Zero-point isotope shift between ³⁹K²⁸Si and ³⁹K²⁹Si

The ⁴Σ⁻ state of ³⁹K²⁸Si, not rotating and with electron spin ignored, is modelled in cm⁻¹ on the whole line by

H = −0.895345 d²/dx² + V, V = 12190y² − 100y³ + 700y⁴ − 200y⁵, y = 1 − e⁻ˣ < 1.

Here x = 0.93(r − 3.074) for a bond length r in Å, and the reduced mass 16.2844 u gives the kinetic coefficient K = 0.895345. V was fitted to CCSD(T)/def2-TZVPP energies from 2.72 to 3.66 Å (rms error 2 cm⁻¹ about its unrounded minimum) and made to keep a single well outside that range; the rounded numbers define H.

For ³⁹K²⁹Si (reduced mass 16.618 u) V is the same and K = 0.877372. With E(K) the lowest eigenvalue, bound Δ = E(0.895345) − E(0.877372), and the rms spread of r in ³⁹K²⁸Si. All claims are about this model, not about experiment.

Bounds, including derived ones and any figure marked "at least", are rounded outwards (lower ones down, upper ones up). Percentages of Δ come from the printed bounds, and ⟨V⟩ is the printed upper bound less the kinetic energy.

Sturm's theorem gives V ≥ 12191(y − 1.5×10⁻⁵)² − 0.009, a Morse curve, so at each K used below

E(K) ≥ 0.999985√(12191K) − K/4 − 0.009.

This is 104.2411 for ³⁹K²⁸Si and 103.1917 for ³⁹K²⁹Si. The state exp(−px − be⁻ˣ) has kinetic energy Kp/2. For ³⁹K²⁸Si, p = 116.3 and b = 116.8 give 52.064312 and ⟨V⟩ ≈ 52.219839, so E ≤ 104.284151, with energy variance 0.02218. For ³⁹K²⁹Si, p = 117.5 and b = 118 give 51.545605 and ⟨V⟩ ≈ 51.688421, so E ≤ 103.234026, with energy variance 0.02237. From V ≥ 12200y² − 1, the next levels are at least 310.5 and 307.4. Temple's inequality subtracts 0.02218/206.22 and 0.02237/204.17, leaving the lower bounds 104.284042 and 103.233916.

Subtracting gives 1.007 ≤ Δ ≤ 1.093 with the Morse bound. But H is linear in K, so E(K) is concave, and the slope Δ/0.017973 lies between those of chords reaching a distance h further out on either side, to fictitious masses. Errors in E are then multiplied by 0.017973/h, while curvature costs more as h grows. With h = 0.04, the Morse formula gives E(0.935345) ≥ 106.5394 and E(0.837372) ≥ 100.8167, so

(106.5394 − 104.284151)/0.04 ≤ Δ/0.017973 ≤ (103.234026 − 100.8167)/0.04, or 1.013 ≤ Δ ≤ 1.087.

The table repeats this with three grades of bound on E, each also calculated at the fictitious masses. The last multiplies the trial state by a sextic in y (6 ms per mass), which gives [104.2840865, 104.2840866] and [103.2339604, 103.2339605] for the two real ones.

Δ from | Morse | Temple | Temple, 7 functions
subtraction | [1.007, 1.093] | [1.05001, 1.05024] | [1.0501260, 1.0501262]
h = 0.4 | [0.94, 1.22] | [0.94, 1.22] | [0.94, 1.22]
h = 0.1 | [1.008, 1.095] | [1.017, 1.088] | [1.017, 1.088]
h = 0.04 | [1.013, 1.087] | [1.033, 1.068] | [1.033, 1.068]
h = 0.009 | [0.95, 1.15] | [1.041, 1.059] | [1.042, 1.059]
h = 0.002 | [0.65, 1.44] | [1.043, 1.058] | [1.044, 1.057]

With the Morse bound, chords at h = 0.04 narrow the width from 8.2% of Δ to 7.0%. With Temple's, subtraction (0.022% of Δ) beats the best chords (1.4%, at h = 0.002). With 7 functions, subtraction (1.9×10⁻⁵% of Δ) beats the best chords (1.2%, at h = 0.002). The table's best ends give 1.0501260 ≤ Δ ≤ 1.0501262 cm⁻¹. The harmonic rule √12190·(√0.895345 − √0.877372) = 1.053885 is too high by at least 0.0037; less the Morse term 0.017973/4 it is 1.049392, too low by at least 0.00073.

The slope dE/dK is ⟨−d²/dx²⟩. Chords to K = 0.895345 ± 0.0009, with 11 functions, put it between 58.117 and 58.147, so Heisenberg's inequality gives Var x ≥ 1/(4·58.147). In the other direction, the sum rule Σₙ(Eₙ − E₀)|x₀ₙ|² = 0.895345 gives Var x ≤ 0.895345/(E₁ − E₀). From V ≥ 12200y² − 1, E₂ ≥ 515, and Lehmann's method with 10 functions proves E₁ − E₀ ≥ 207.282. Dividing by the scale 0.93 Å⁻¹, the rms spread of r in ³⁹K²⁸Si lies in [7.050, 7.067] pm. A grid solution has 7.059 pm, with 0.44% of the sum rule beyond n = 1 (both uncertified). The harmonic value 7.0388 pm is too low by at least 0.011 pm.

Gaps and ratios use the printed bounds unless stated. Intermediate decimals and uncertified values are each rounded from full precision.